Quantum bond vibrations in a C₁₄H₈²⁻ skeleton with one four-membered ring, two five-membered rings and one six-membered ring

In a Su–Schrieffer–Heeger model without Coulomb terms, 16 π electrons in all, each of spin ½, move on 14 carbon atoms, bonded along 1–2–3–4–5–6–1, 4–8–9–10–11–7–8, 5–7, 9–14–13–12–10. The one-electron matrix h has −t on each of the 17 bonds, and each t is the coordinate of its own untruncated oscillator, with the potential (t − 1)²/κ and the quantum ω. In units of an unstrained bond's hopping, κ = 0.4 and ω = 0.1. Enclose the ground energy E, counted from the free oscillators' zero-point energy.

Bounds are rounded outwards (lower ones down, upper ones up), and both terms of a bond's energy are rounded so as to lower it. The tables' gaps come from the printed numbers.

At t = 1, det(x + h) = (x − 1)(x¹³ + x¹² − 16x¹¹ − 16x¹⁰ + 92x⁹ + 88x⁸ − 239x⁷ − 205x⁶ + 290x⁵ + 200x⁴ − 150x³ − 64x² + 25x + 1). The occupied Hückel levels are −2.623, −2.072, −1.533, −1.230, −1.000, −0.789, −0.332, 0.037, which before rounding give −19.085. A Lewis structure that doubles 1–6, 2–3, 4–8, 5–7, 9–14, 10–11, at t = 1.4, gives E ≤ −6·2.4 = −14.4.

At any geometry the electrons' energy is at least −tr|X| + 2μ, with X = h − μ, and tr|X| ≤ tr(A + XA⁻¹X)/2 for every matrix A > 0. That is quadratic in the t's, so H lies above a set of softened harmonic oscillators. For μ = 0 and a diagonal A, each atom adds −A/2. A bond gains −ct², with c the mean of 1/A on its two atoms, and its ground energy is −c/(1 − κc) + (ω/2)(√(1 − κc) − 1).
A = 2, as in McClelland's bound, gives E ≥ −14·1 − 17(0.625 + 0.0053) = −24.7151. Better, take A = 1.8 on the eight atoms with two bonds and 2.2 on the six atoms with three bonds:
five bonds of type 2–2: c = 5/9, 1 − κc = 7/9, energy −0.7143 − 0.006
six bonds of type 2–3: c = 50/99, 1 − κc = 79/99, energy −0.633 − 0.0054
six bonds of type 3–3: c = 5/11, 1 − κc = 9/11, energy −0.5556 − 0.0048
So E ≥ −(8·1.8 + 6·2.2)/2 − 5·0.7203 − 6·0.6384 − 6·0.5604 = −24.5943.

From above, relaxing the bonds to t = 1 + κp, with p the bond order, moves the levels to −3.16, −2.56, −1.91, −1.50, −1.25, −0.99, −0.44, 0.03, at an elastic cost of 2.235. From the unrounded levels, that determinant gives E ≤ −21.312, and mixing in states with one phonon and one electron–hole pair gives E ≤ −21.351 (0.2 s). The unrounded levels' HOMO–LUMO gap goes from 0.674 to 0.904. The tables give upper minus lower bound relative to the upper bound's gain over Hückel, here 2.266. The choice A = |X|, with μ at the Fermi level, makes the inequality exact at one geometry. At the relaxed one its diagonal is 1.66, 1.67, 1.65, 1.86, 1.84, 1.67, 1.88, 1.77, 1.98, 1.99, 1.58, 1.62, 1.72, 1.62. The first two rows are worked above, and each later bound is a separate certificate with a full matrix A.
A | E ≥ | gap
a number | −24.7151 | 148%
by number of bonds | −24.5943 | 143%
|X| with every t ≈ 1.22 | −21.518 | 7.4%
|X| at the relaxed geometry | −21.470 | 5.3%
optimized (60 ms) | −21.468 | 5.2%

At the relaxed geometry the comparison potential touches the true one and is convex, so for classical nuclei that geometry is the global minimum (to 10⁻⁶ in energy). The optimized A leaves frequencies of 0.71 to 0.91 times ω. Against the determinant it loses 0.156, 1.6% of that in the potential's minimum and 98.4% in zero-point energy, while the phonon admixture gains 0.039. Uncertified:
bonds | Hückel p | relaxed t | mean t in the lower bound
1–2, 12–13 | 0.68 | 1.27 | 1.27
1–6 | 0.62 | 1.24 | 1.25
2–3 | 0.64 | 1.25 | 1.25
3–4 | 0.64 | 1.26 | 1.26
4–5, 7–8, 9–10, 10–12 | 0.52 | 1.21 | 1.21
4–8 | 0.36 | 1.14 | 1.14
5–6 | 0.68 | 1.28 | 1.27
5–7 | 0.30 | 1.10 | 1.11
7–11 | 0.67 | 1.28 | 1.27
8–9 | 0.48 | 1.19 | 1.19
9–14 | 0.57 | 1.23 | 1.23
10–11 | 0.53 | 1.21 | 1.21
13–14 | 0.62 | 1.25 | 1.25

one change | range of relaxed t | E ≥, relaxed A | E ≥, optimized A | E ≤ | gap
ω = 0.03 | as above | −21.360 | −21.360 | −21.324 | 1.6%
ω = 0.3 | as above | −21.784 | −21.762 | −21.417 | 15%
ω = 0.5 | as above | −22.098 | −22.043 | −21.472 | 24%
ω = 1 | as above | −22.882 | −22.700 | −21.579 | 45%
κ = 0.1 | 1.03 to 1.07 | −19.684 | −19.684 | −19.651 | 5.8%
κ = 0.2 | 1.06 to 1.14 | −20.281 | −20.280 | −20.218 | 5.5%
κ = 0.3 | 1.08 to 1.21 | −20.876 | −20.875 | −20.785 | 5.3%
κ = 1.2 | 1.23 to 1.87 | unstable | −26.185 | −25.887 | 4.4%
κ = 1.5 | 1.27 to 2.10 | unstable | −27.956 | −27.592 | 4.3%